Closed-walk bounds for the Γ-matrix Kitaev model on the doubly decorated diamond lattice, K = (2, 3)

Spins 3/2, each with five anticommuting Hermitian matrices Γ that square to 1, sit on the infinite diamond lattice with two extra sites in a row on every bond. Its 3D cell has ten sites (A1, A2, B1 to B8), and B3(0,−1,0) is B3 shifted by (0,−1,0) cells. Each cell's twelve bonds form two symmetry classes:
class 1, K₁ = 2: A1–B1, A1–B2, A1–B5, A1–B7, A2–B3(0,−1,0), A2–B4, A2–B6, A2–B8 (making four-arm stars)
class 2, K₂ = 3: B1–B3, B2–B4, B5–B6(1,0,0), B7–B8(0,0,−1) (making dimers)
A site uses a different Γ for each of its bonds in H = Σ K ΓᵢΓⱼ. Bound the ground-state energy per site, e, without assuming a flux sector.

Bounds are rounded outwards (lower ones down, upper ones up). Gaps come from the printed bounds.

Kitaev's mapping turns H into free Majorana fermions with conserved bond signs uᵢⱼ = −uⱼᵢ = ±1. For the best signs, e = −⟨|ε|⟩/2, averaged over the eigenvalues ε of Mᵢⱼ = iKuᵢⱼ. Row sums show |ε| ≤ 8. The moments μₙ = ⟨εⁿ⟩ count closed walks, and odd loops cancel against their reverses. Let w₁ be the mean product of iu around these loops, from −1 (π flux) to 1:
w₁: A1–B1–B3–A2(0,1,0)–B4(0,1,0)–B2(0,1,0)–A1(0,1,0)–B5(0,1,0)–B6(1,1,0)–A2(1,1,0)–B3(1,0,0)–B1(1,0,0)–A1(1,0,0)–B2(1,0,0)–B4(1,0,0)–A2(1,0,0)–B6(1,0,0)–B5, four 18-site loops a cell
With ΣK² = 16 at A1 and 13 at B1,
  μ₂ = 68/5
  μ₄ = 1412/5
  μ₆ = 34436/5
  μ₈ = 909572/5
  μ₁₀ = 25049348/5
  μ₁₂ = 707085956/5
  μ₁₄ = 20294809988/5
  μ₁₆ = 589777074692/5
  μ₁₈ = 17308102617092/5 + (214990848/5)w₁
  μ₂₀ = 512028210994052/5 + 7166361600w₁

Cauchy–Schwarz gives e ≥ −√μ₂/2 ≥ −1.8440. An even polynomial that touches t = |ε| from above at 2 and 5 uses more:
  5900 + 2211t² − 68t⁴ + t⁶ − 6860t = (t − 2)²(t − 5)²(59 + 14t + t²) ≥ 0.
Averaging gives 6860⟨|ε|⟩ ≤ 118268/5 for any flux. So e ≥ −29567/17150 > −1.7241.

For a trial sector, take u = 1 along each bond as listed, but −1 on B7–B8(0,0,−1), repeated in every cell. Then w₁ = 1, and this sector has μ₄ = 1412/5 and μ₆ = 34436/5. Hölder's inequality gives e ≤ −√(μ₂³/μ₄)/2 ≤ −1.4922, and polynomials under |ε| of degree 8, 12, 16, 20 and 32 give −1.6270, −1.6452, −1.6545, −1.6654 and −1.6717. An uncertified band sum is −1.6757.

Any even polynomial above |ε| on [0, 8] bounds e from below once every loop is given its worst flux. A linear program picks one of each degree, and Sturm's theorem checks it. The last two columns describe the uncertified optimum.
degree | loop types | e ≥ | relative gap to −1.6717 | touches at t | w₁
2 | 0 | −1.8440 | 10% | 3.7 | –
4 | 0 | −1.7926 | 7.2% | 3.4, 8.0 | –
6 | 0 | −1.7201 | 2.9% | 2.4, 5.1 | –
8 | 0 | −1.7148 | 2.6% | 2.2, 5.0, 8.0 | –
10 | 0 | −1.6956 | 1.4% | 1.5, 3.6, 5.4 | –
12 | 0 | −1.6928 | 1.3% | 1.4, 3.5, 5.3, 8.0 | –
14 | 0 | −1.6824 | 0.64% | 0.9, 3.1, 4.7, 5.5 | –
16 | 0 | −1.6817 | 0.60% | 0.9, 3.0, 4.7, 5.5, 8.0 | –
18 | 1 | −1.6801 | 0.50% | 0.8, 2.9, 4.2, 5.1, 5.6 | 1
20 | 1 | −1.6800 | 0.50% | 0.8, 2.9, 4.1, 5.0, 5.5 | 1

The best lower bound is the table's entry for degree 20, from a separate polynomial that isn't printed. So −1.6800 ≤ e ≤ −1.6717. The 0.0083 between the bounds is too wide for this energy argument to fix the sign of w₁.